The hyperfine ground state of a trapped electron with 110 nuclei

A spin 1/2, S₁, has H = Σ A S₁·I (model values, MHz) with 6 × ²³Na (I = 3/2, A = 60), 6 × ³⁵Cl (I = 3/2, A = 30), 6 × ²³Na (I = 3/2, A = 15), 8 × ¹⁹F (I = 1/2, A = 8), 12 × ²³Na (I = 3/2, A = 6), 24 × ²³Na (I = 3/2, A = 5), 24 × ³⁹K (I = 3/2, A = 4) and 24 × ³⁵Cl (I = 3/2, A = 1). Bound the lowest energy E₀.

Bounds are rounded outwards (lower ones down, upper ones up), term by term in the sums for δ. Errors come from the printed bounds.

E₀ is at least the sum of the minima of H's parts, and for spins a ≤ b a dot product lies between −a(b+1) and ab. Nucleus by nucleus, E₀ ≥ −6×60×(1/2)×(3/2 + 1) − 6×30×(1/2)×(3/2 + 1) − 6×15×(1/2)×(3/2 + 1) − 8×8×(1/2)×(1/2 + 1) − 12×6×(1/2)×(3/2 + 1) − 24×5×(1/2)×(3/2 + 1) − 24×4×(1/2)×(3/2 + 1) − 24×1×(1/2)×(3/2 + 1) = −1225.5.

Call the groups' total spins S₂ to S₉. A star of bonds has no sign problem, so by Perron–Frobenius the ground state has each at its largest size, K = 6×3/2 = 9 for S₂, 6×3/2 = 9 for S₃, 6×3/2 = 9 for S₄, 8×1/2 = 4 for S₅, 12×3/2 = 18 for S₆, 24×3/2 = 36 for S₇, 24×3/2 = 36 for S₈ and 24×3/2 = 36 for S₉. Lieb–Mattis gives its total spin, S = |9 + 9 + 9 + 4 + 18 + 36 + 36 + 36 − 1/2| = 313/2. The collinear state gives E₀ ≤ −(1/2)×(60×9 + 30×9 + 15×9 + 8×4 + 6×18 + 5×36 + 4×36 + 1×36) = −722.5, and group by group E₀ ≥ −60×(1/2)×(9 + 1) − 30×(1/2)×(9 + 1) − 15×(1/2)×(9 + 1) − 8×(1/2)×(4 + 1) − 6×(1/2)×(18 + 1) − 5×(1/2)×(36 + 1) − 4×(1/2)×(36 + 1) − 1×(1/2)×(36 + 1) = −787.

Slice the couplings into nested layers, each with one coupling to a sum of spins S(…):
  30 S₁·S₂ ≥ −30×(1/2)×(9 + 1) = −150
  15 S₁·S(2,3) ≥ −15×(1/2)×(18 + 1) = −142.5
  7 S₁·S(2,3,4) ≥ −7×(1/2)×(27 + 1) = −98
  2 S₁·S(2,3,4,5) ≥ −2×(1/2)×(31 + 1) = −32
  S₁·S(2…6) ≥ −1×(1/2)×(49 + 1) = −25
  S₁·S(2…7) ≥ −1×(1/2)×(85 + 1) = −43
  3 S₁·S(2…8) ≥ −3×(1/2)×(121 + 1) = −183
  S₁·S(2…9) ≥ −1×(1/2)×(157 + 1) = −79
So E₀ ≥ −752.5.

For spin 1/2 and A > 0 the ground state has every group up and the central spin down, mixed with single flip-flops. Its energy is −ΣAK/2 − δ, where the secular equation reads δ = Σ A²K/(2ΣAK + 2δ − A). Here 2ΣAK = 2890 and A²K = 60²×9 = 32400, 30²×9 = 8100, 15²×9 = 2025, 8²×4 = 256, 6²×18 = 648, 5²×36 = 900, 4²×36 = 576, 1²×36 = 36. The right side falls with δ, so upper and lower bounds alternate, starting from half the largest A:
  δ ≤ 30 gives δ ≥ 32400/2890 + 8100/2920 + 2025/2935 + 256/2942 + 648/2944 + 900/2945 + 576/2946 + 36/2949 ≥ 11.21 + 2.77 + 0.68 + 0.08 + 0.22 + 0.3 + 0.19 + 0.01 = 15.46
  δ ≥ 15.46 gives δ ≤ 32400/2860.92 + 8100/2890.92 + 2025/2905.92 + 256/2912.92 + 648/2914.92 + 900/2915.92 + 576/2916.92 + 36/2919.92 ≤ 11.33 + 2.81 + 0.7 + 0.09 + 0.23 + 0.31 + 0.2 + 0.02 = 15.69
  δ ≤ 15.69 gives δ ≥ 32400/2861.38 + 8100/2891.38 + 2025/2906.38 + 256/2913.38 + 648/2915.38 + 900/2916.38 + 576/2917.38 + 36/2920.38 ≥ 11.323 + 2.801 + 0.696 + 0.087 + 0.222 + 0.308 + 0.197 + 0.012 = 15.646
  δ ≥ 15.646 gives δ ≤ 32400/2861.292 + 8100/2891.292 + 2025/2906.292 + 256/2913.292 + 648/2915.292 + 900/2916.292 + 576/2917.292 + 36/2920.292 ≤ 11.324 + 2.802 + 0.697 + 0.088 + 0.223 + 0.309 + 0.198 + 0.013 = 15.654
So E₀ ≥ −(2890/4 + 15.654) = −738.154, and E₀ ≤ −738.146.

From above, couple spins of sizes a and b to c (a ⊗ b → c), step by step. In a coupled state Sᵢ acts as gᵢS(X) (projection theorem), with g = 1 at first. Joining X to Y adds the energy G times the product S(X)·S(Y), where G = Σ A gᵢgⱼ over the bonds between them:
  Align S(2,3,4) to 27: g = 1/3.
  Align S(5…9) to 130: g = 2/65 for spin 4, 9/65 for spin 18 and 18/65 for spin 36.
  S₁ with S(2,3,4), 1/2 ⊗ 27 → 53/2: product (728.75 − 0.75 − 756)/2 = −14, G = 60×(1/3) + 30×(1/3) + 15×(1/3) = 35, energy −490; g scales by (0.75 − 14)/728.75 = −1/55 and 56/55.
  S(1,2,3,4) with S(5…9), 53/2 ⊗ 130 → 313/2: product (24648.75 − 728.75 − 17030)/2 = 3445, G = 8×(−1/55)×(2/65) + 6×(−1/55)×(9/65) + 5×(−1/55)×(18/65) + 4×(−1/55)×(18/65) + 1×(−1/55)×(18/65) = −10/143, energy −2650/11.
So E₀ ≤ −490 − 2650/11 = −8040/11, with S = 313/2.

Diagonalizing 9 states certifies −738.1504 ≤ E₀ ≤ −738.1503 MHz. Measured from the upper end, and relative to the 15.6503 that it gains below the collinear state, the errors are 3114% for nuclei, 312% for groups, 92% for layers, 0.024% for δ's lower bound on E₀ and 46% for the coupled state. At total Sᶻ = 313/2, ⟨Sᶻ⟩ ≈ −0.489 for S₁, 8.992 for S₂, 8.998 for S₃, 9.000 for S₄, 4.000 for S₅, 18.000 for S₆, 36.000 for S₇, 36.000 for S₈ and 36.000 for S₉, which add up to it apart from rounding.